Delsarte–Yudin bounds for 28 pure states on ℂP⁴ with the long-range repulsion −√r

N = 28 pure states of a system with 5 levels act as classical particles. Unit vectors x and y have the distance r = √(1 − |⟨x,y⟩|²). The energy E sums −√r over all 378 pairs, and E₀ is its minimum.

Bounds are rounded outwards (lower ones down, upper ones up). Gaps come from the printed bounds.

With t = |⟨x,y⟩|², a pair has f(t) = −(1 − t)^(1/4). The zonal polynomials of ℂP⁴ are P₁ = (5t − 1)/4, P₂ = (21t² − 12t + 1)/10, P₃ = (84t³ − 84t² + 21t − 1)/20, P₄ = (330t⁴ − 480t³ + 216t² − 32t + 1)/35, … By the addition theorem, each structure factor S_k = 1 + (1/14) Σ_pairs P_k(t) is a sum of squares. For h = Σ c_k P_k,
E = 392 c₀ − 14 h(1) + Σ_pairs (f − h) + 14 Σ_(k≥1) c_k S_k,
so E₀ ≥ 392 c₀ − 14 h(1) if h ≤ f and c₁, c₂, … ≥ 0.

Where should h touch f? The uniform moments are ⟨t^j⟩ = 1/5, 1/15, 1/35, … If S₁ to S_m vanished, a particle's 27 partners would have Σ t^j = 28⟨t^j⟩ − 1 = 23/5, 13/15, −1/5, … up to j = m. Rule m, the Gauss or Radau quadrature for these sums, puts w partners at each root t of a polynomial. As f's derivatives are nonnegative, its Hermite interpolant there is an h ≤ f. Each has c_k ≥ 0, and proves E₀ ≥ 14 Σ w f. The last column is the rule's own 1 + Σ w P_(m+1)(t), which no real configuration can make negative. All entries are calculated from the unrounded t and w.
m | polynomial | t (w) | f(t) | lower bound | S_(m+1)
1 | 135t − 23 | 0.170 (27) | −0.9544 | −360.756 | −0.17
2 | t(69t − 13) | 0 (2.58), 0.188 (24.42) | −1.000, −0.9491 | −360.6186 | 1.5
At m = 3, 63t² + 264t − 47 has a root outside (0, 1). Rule 2 has S₄ = 0.97, S₅ = 0.83, S₆ = 1.2, S₇ = 0.92, S₈ = 1.0, and nothing negative up to k = 14, so by duality those degrees add nothing.

For an explicit h of degree 2, round the nodes to 0, 0.2, 0.2 (doubled where h is tangent). Calculated unrounded and shown to 6 decimals, f's divided differences are
order 0: −1, −0.945742, −0.945742
order 1: 0.271292, 0.295544
order 2: 0.121261
h = −1 + 0.271292t + 0.121261t(t − 0.2)
= −1 + 0.24704t + 0.121261t²
= −0.942508 + 0.253066 P₁ + 0.057744 P₂.
Here f − h = t(t − 0.2)² f⁽³⁾(ξ)/6 ≥ 0, h(1) = −0.6317 and E₀ ≥ −360.620.

The best of 1000 numerical descents has, numerically, 3 kinds of site (23 + 3 + 2), with t from 0 to 0.239. Its verified energy gives −360.6186 ≤ E₀ ≤ −360.6081. Random positions average −355.765, so the correlation energy (the amount that the upper bound saves) is 4.843. Relative to the correlation energy, the gap is 3.1% at degree 1 and 0.22% at 2.

Of the remaining gap of 0.0105, Σ (f − h) supplies 87.8% (all shares are uncertified, and from unrounded values). Here the trial's pairs are assigned to the relaxed optimum's nearest shell in t:
r | partners, relaxed | partners, trial | share of gap
0.901 | 24.4 | 23 | 57.6%
1.000 | 2.58 | 4 | 30.2%
The S_k supply 12.2%. Forbidding P_k at degree 2 adds the last column to the relative gap. A 0 means zero within the solvers' tolerance.
k | c_k | relaxed S_k | trial S_k | share of gap | loss
1 | 0.252 | 0 | 2.0×10⁻⁶ | 0.1% | 359%
2 | 0.0568 | 0 | 0.0016 | 12.1% | 2.8%

No slack term can exceed the gap, so a ground state has every r ≥ 0.65 (by interval bounds on the last f − h; the trial's least is 0.872) and S₁ ≤ 0.0105/(14c₁) ≤ 0.0030.